Casimir bounds for Mn₁₁ as an 11-site fragment of the face-centred cubic lattice

Sites 1, 2, 4, 6, 8, 10, 11 are Mn³⁺ (s = 2); sites 3, 5, 7, 9 are Mn²⁺ (s = 5/2). H = Σ J Sᵢ·Sⱼ over 13 bonds (model values, cm⁻¹):
J = 12 on 1–2, 4–6, 8–10
J = 10 on 1–3, 2–3, 4–7, 5–8, 6–7, 9–10
J = −4 on 8–11, 10–11
J = 1 on 3–5, 7–9
Bound E₀, the lowest of its 1.0×10⁸ energies, by splitting H into solvable pieces.

Bounds, including those in the coupled state's steps, are rounded outwards (lower ones down, upper ones up). Gaps, the slack and its shares come from the printed numbers.

If H is a sum of pieces, E₀ is at least the sum of their lowest eigenvalues. S(A) sums the spins on the sites A, so S(A)² = Σ s(s+1) + 2Σ Sᵢ·Sⱼ. Two such spins of sizes a and b, coupled to c (written a ⊗ b → c), have S(A)·S(B) = [c(c+1) − a(a+1) − b(b+1)]/2. Images are under the 8 symmetries generated by (4 6), (1 2) and (1 4)(2 6)(3 7)(5 9)(8 10).

Minimizing each bond, E₀ ≥ −3×12×2×(2 + 1) − 6×10×2×(5/2 + 1) − 2×(5/2)×(5/2 + 1) − 2×4×2×2 = −685.5. That would need S₃·S(1,2,5) = −2×7 − 8.75 = −22.75, below its minimum −18.75.

A star is a site with some of its neighbours. A linear program shares the couplings among stars:
  S₃·S(1,2,5) ≥ −(5/2)×(13/2 + 1) = −18.75; likewise S₇·S(4,6,9)
  6 S₁·S(2,3) ≥ −6×2×(9/2 + 1) = −66; likewise S₂·S(1,3), S₄·S(6,7) and S₆·S(4,7)
  3 S₃·S(1,2) ≥ −3×(5/2)×(4 + 1) = −37.5; likewise S₇·S(4,6)
  6 S₈·S(5,10) ≥ −6×2×(9/2 + 1) = −66; likewise S₁₀·S(8,9)
  4 S₅·S₈ ≥ −4×2×(5/2 + 1) = −28; likewise S₉·S₁₀
  −4 S₈·S₁₁ ≥ −4×2×2 = −16; likewise S₁₀·S₁₁
Pairs in several pieces get their full J: 2×6 = 12 on 1–2, 8–10; 6 + 3 + 1 = 10 on 1–3; 6 + 4 = 10 on 5–8 (and pairs equivalent by symmetry). So E₀ ≥ −2×18.75 − 4×66 − 2×37.5 − 2×66 − 2×28 − 2×16 = −596.5. No weights do better: ⟨Sᵢ·Sⱼ⟩ = −4.75 on 1–2, 4–6; −6.25 on 1–3, 2–3, 3–5, 4–7, 6–7, 7–9; −7 on 5–8, 9–10; −4 on 8–10; 4 on 8–11, 10–11 obeys all such inequalities at this energy. But it makes S(1,2,3)² = 20.75 + 2×(−4.75 − 2×6.25) = −13.75, below its minimum 0.75.

Adding triangles:
  5 S(1,2,3)² ≥ 5×(1/2)×(3/2) = 3.75; likewise S(4,6,7)²
  S₅·S(3,8) ≥ −(5/2)×(9/2 + 1) = −13.75; likewise S₉·S(7,10)
  6 S₈·S(5,10) ≥ −6×2×(9/2 + 1) = −66; likewise S₁₀·S(8,9)
  2 S₁·S₂ ≥ −2×2×(2 + 1) = −12; likewise S₄·S₆
  3 S₅·S₈ ≥ −3×2×(5/2 + 1) = −21; likewise S₉·S₁₀
  −4 S₈·S₁₁ ≥ −4×2×2 = −16; likewise S₁₀·S₁₁
Pairs in several pieces get their full J: 10 + 2 = 12 on 1–2; 6 + 3 + 1 = 10 on 5–8; 2×6 = 12 on 8–10 (and pairs equivalent by symmetry). Subtract the squares' s(s+1) terms, 20×6 + 10×8.75 = 207.5. So E₀ ≥ 2×3.75 − 2×13.75 − 2×66 − 2×12 − 2×21 − 2×16 − 207.5 = −457.5.

S(A)², S(B)² and S(A)·S(B) commute, so mixed pieces are solvable too, bonded or not:
  10 S₃·S(1,2) + 6 S(1,2)² is least at 5/2 ⊗ 2 → 1/2: 10×(−7) + 6×6 = −34 [2 images]
  S₅·S(3,8) ≥ −(5/2)×(9/2 + 1) = −13.75; likewise S₉·S(7,10)
  4 S₈·S(5,10) ≥ −4×2×(9/2 + 1) = −44; likewise S₁₀·S(8,9)
  −4 S₁₁·S(8,10) + 2 S(8,10)² is least at 2 ⊗ 2 → 4: −4×4 + 2×6 = −4
  5 S₅·S₈ ≥ −5×2×(5/2 + 1) = −35; likewise S₉·S₁₀
Pairs in several pieces get their full J: 5 + 4 + 1 = 10 on 5–8; 3×4 = 12 on 8–10 (and pairs equivalent by symmetry). Subtract the squares' s(s+1) terms, 28×6 = 168. So E₀ ≥ −2×34 − 2×13.75 − 2×44 − 4 − 2×35 − 168 = −425.5.

Any state's mean energy bounds E₀ from above. A collinear state with 3, 4, 6, 8, 9 down frustrates 1–2, 4–6, 8–11 and gives −6×50 − 48 − 16 − 2×6.25 + 16 + 2×48 = −264.5. In a coupled state Sᵢ acts as gᵢS(A) (projection theorem), with g = 1 at first. Joining A to B adds the energy K times the product S(A)·S(B), where K = Σ J gᵢgⱼ over the bonds between them:
  Align S(8,9) to 9/2: g = 4/9 for s = 2 and 5/9 for s = 5/2.
  S₁ with S₂, 2 ⊗ 2 → 2: product (6 − 6 − 6)/2 = −3, K = 12, energy −36; g scales by 1/2 and 1/2.
  S₄ with S₆, 2 ⊗ 2 → 2: product (6 − 6 − 6)/2 = −3, K = 12, energy −36; g scales by 1/2 and 1/2.
  S(8,9) with S₁₀, 9/2 ⊗ 2 → 5/2: product (8.75 − 24.75 − 6)/2 = −11, K = 12×(4/9) + 10×(5/9) = 98/9, energy −1078/9; g scales by (24.75 − 11)/8.75 = 11/7 and −4/7.
  S(1,2) with S₃, 2 ⊗ 5/2 → 1/2: product (0.75 − 6 − 8.75)/2 = −7, K = 2×10×(1/2) = 10, energy −70; g scales by (6 − 7)/0.75 = −4/3 and 7/3.
  S(1,2,3) with S(8,9,10), 1/2 ⊗ 5/2 → 3: product (12 − 0.75 − 8.75)/2 = 1.25, K = 0, energy 0; g scales by (0.75 + 1.25)/12 = 1/6 and 5/6.
  S(1,2,3,8,9,10) with S₅, 3 ⊗ 5/2 → 1/2: product (0.75 − 12 − 8.75)/2 = −10, K = 1×(7/18) + 10×(110/189) = 2347/378, energy < −62.089; g scales by (12 − 10)/0.75 = 8/3 and −5/3.
  S(4,6) with S₇, 2 ⊗ 5/2 → 1/2: product (0.75 − 6 − 8.75)/2 = −7, K = 2×10×(1/2) = 10, energy −70; g scales by (6 − 7)/0.75 = −4/3 and 7/3.
  S(1,2,3,5,8,9,10) with S(4,6,7), 1/2 ⊗ 1/2 → 0: product (0 − 0.75 − 0.75)/2 = −0.75, K = 1×(1100/567)×(7/3) = 1100/243, energy −275/81.
So E₀ ≤ −2×36 − 1078/9 − 2×70 − 62.089 − 275/81 < −397.26, with S = 2 carried by S₁₁.

method | certified E₀ | relative gap to −403.66
13 bonds | ≥ −685.50 | 70%
+ 23 stars | ≥ −596.50 | 48%
+ 3 triangles | ≥ −457.50 | 13%
9 pieces as above | ≥ −425.50 | 5.4%
SDP, ⟨O†O⟩ ≥ 0 for O linear in the spins (21 moments, <0.1 s) | ≥ −455.34 | 13%
SDP, O quadratic (442 moments, 0.2 s) | ≥ −406.00 | 0.58%
collinear | ≤ −264.50 | 34%
coupled | ≤ −397.26 | 1.6%
matrix-product state (80 multiplets kept, S = 2, 2 s) | ≤ −403.66 | 0

Uncertified ⟨Sᵢ·Sⱼ⟩, averaged over images, in the matrix-product state (coupled state in brackets): −3.00 (−3.00) on 1–2, −3.49 (−3.50) on 1–3, −4.72 (−3.64) on 3–5, −6.33 (−5.97) on 5–8, −4.29 (−4.89) on 8–10, 0.60 (0.00) on 8–11. The last split's slack, −403.66 + 425.5 = 21.84, divides among its pieces by how far their means in that state (from unrounded correlations) exceed their minima:
piece | mean | minimum | share with images
5 S₅·S₈ | −31.64 | −35 | 31%
−4 S₁₁·S(8,10) + 2 S(8,10)² | 2.1 | −4 | 28%
S₅·S(3,8) | −11.05 | −13.75 | 25%
4 S₈·S(5,10) | −42.46 | −44 | 14%
10 S₃·S(1,2) + 6 S(1,2)² | −33.71 | −34 | 3%
Rounding makes the shares total 101%.